Deep tunnelling of CD₃ in ethyl isocyanide

The CD₃ group of ethyl isocyanide (SMILES [C-]#[N+]CC) turns about its C–C bond. In cm⁻¹, on 2π-periodic functions,

H = −3.21 d²/dφ² + V, V = 1218(1 − cos 3φ)/2 + 4(1 − cos 6φ)/2.

V was fitted to MP2/def2-TZVPP energies along a relaxed scan, and F = 3.21 comes from the reduced moment of inertia; the rounded numbers define H.

The ground state, of energy E₀, has period 2π/3. The lowest level whose state gains a phase exp(2πi/3) over that angle lies higher by δ. Bound δ without subtracting two energies. All claims are about this model, not about experiment.

Bounds on E₀, δ and the integrals M and R are rounded outwards (lower ones down, upper ones up), but the tabulated q± and ψ± to the nearest. Ratios, percentages and bounds on δ come from the printed numbers.

Put θ = 3φ, let ψ be the ground state, and write M = ∫ψ² dθ and R = ∫ψ⁻² dθ over one period. Write the other state as fψ, with f(θ + 2π) = exp(2πi/3)f(θ). Then δ = min 28.89∫ψ²|f′|²/∫ψ²|f|². Over any period f changes by √3|f|, so by Cauchy–Schwarz 3|f|² ≤ R∫ψ²|f′|², and δ ≥ 86.67/(MR). Since 4·4 < 1218, V rises all the way from θ = 0 to π, and ψ falls. Now try f = 1 + (exp(2πi/3) − 1)t, with t(θ) = R⁻¹∫₀^θ ψ⁻². It has |f|² = 1 − 3t(1 − t), and ψ²t ≤ θ/R up to π, so ∫ψ²|f|² ≥ M − 3π²/R and δ ≤ 86.67/(MR − 3π²).

A rough E₀ is enough. With c = cos θ, exp(3.14c) has local energy 328.1562 − 518.2854c + 280.8438c² ≥ 89, which is Barta's lower bound. The state cos^12(θ/2) has ⟨c⟩ = 12/13 and energy 28.89·12²/92 + 1218/26 + 4·25/(13·14) ≈ 45.22 + 46.85 + 0.55. So 89 ≤ E₀ ≤ 92.7.

Start at the barrier top with ψ = 1, ψ′ = 0, and follow ψ″ = qψ, q = (V − E₀)/28.89, into the well. By Sturm's comparison a larger q makes ψ larger. On 4 steps of 45°, use q₊ = (max V − 89)/28.89 or q₋ = (min V − 92.7)/28.89, with values of ψ± at each step's end:

θ | V | q₋ | q₊ | ψ₋ | ψ₊
180° to 135° | 1218.0 to 1041.6 | 32.85 | 39.08 | 45.1 | 67.8
135° to 90° | 1041.6 to 613.0 | 18.01 | 32.97 | 1480 | 6440
90° to 45° | 613.0 to 180.4 | 3.035 | 18.14 | 9750 | 214000
45° to 0° | 180.4 to 0.0 | −3.209 | 3.163 | held | 1430000

The first entries are cosh(5.731π/4) and cosh(6.251π/4). ψ₋ is held constant from the step on which it would turn down, since the true ψ keeps rising. Integrating exactly, M ≤ 2∫ψ₊² ≤ 9.94×10¹¹ and R ≤ 2∫ψ₋⁻² ≤ 0.349, which already proves δ ≥ 2.49×10⁻¹⁰ cm⁻¹. The table refines the steps, and its starred rows use 92.496 ≤ E₀ ≤ 92.497, from 13 plane waves and a Schur complement.

steps | M | R | δ | upper/lower | time
4 | [1.95×10⁸, 9.94×10¹¹] | [0.319, 0.349] | [2.49×10⁻¹⁰, 1.40×10⁻⁶] | 5600 | 1 ms
20 | [1.04×10¹⁰, 5.94×10¹⁰] | [0.3201, 0.3222] | [4.52×10⁻⁹, 2.61×10⁻⁸] | 5.8 | 3 ms
100 | [2.04×10¹⁰, 3.12×10¹⁰] | [0.32038, 0.32114] | [8.65×10⁻⁹, 1.33×10⁻⁸] | 1.54 | 6 ms
500 | [2.33×10¹⁰, 2.74×10¹⁰] | [0.32046, 0.32104] | [9.85×10⁻⁹, 1.17×10⁻⁸] | 1.19 | 40 ms
2500 | [2.39×10¹⁰, 2.67×10¹⁰] | [0.32047, 0.32102] | [1.01×10⁻⁸, 1.14×10⁻⁸] | 1.13 | 200 ms
2500* | [2.410×10¹⁰, 2.443×10¹⁰] | [0.3209792, 0.3209882] | [1.105×10⁻⁸, 1.121×10⁻⁸] | 1.014 | 200 ms
20000* | [2.4241×10¹⁰, 2.4283×10¹⁰] | [0.3209830, 0.3209843] | [1.1119×10⁻⁸, 1.1139×10⁻⁸] | 1.0018 | 1.4 s

At 2500 steps the rough E₀ accounts for 89% of ln(upper/lower). In the end E₀ is known to 0.001 cm⁻¹ and δ to 2.0×10⁻¹¹, or 0.18% of itself; subtraction would need both levels to 13 digits (uncertified, it gives 1.1129×10⁻⁸). Half a tunnelling period of the CD₃ group in ethyl isocyanide is about 0.0015 s. Mathieu's deep-well formula 173.34·√(2/π)·s^(3/4)·exp(−4√s), with s = 1218/28.89 ≈ 42.1599 and the term 4(1 − cos 6φ)/2 ignored, gives 1.20×10⁻⁸, or 1.08 times the lower bound.

Gaps and ratios use the printed bounds unless stated. Intermediate decimals and uncertified values are each rounded from full precision. The final bounds are the row with 20000 steps, and the worked staircase is the first row.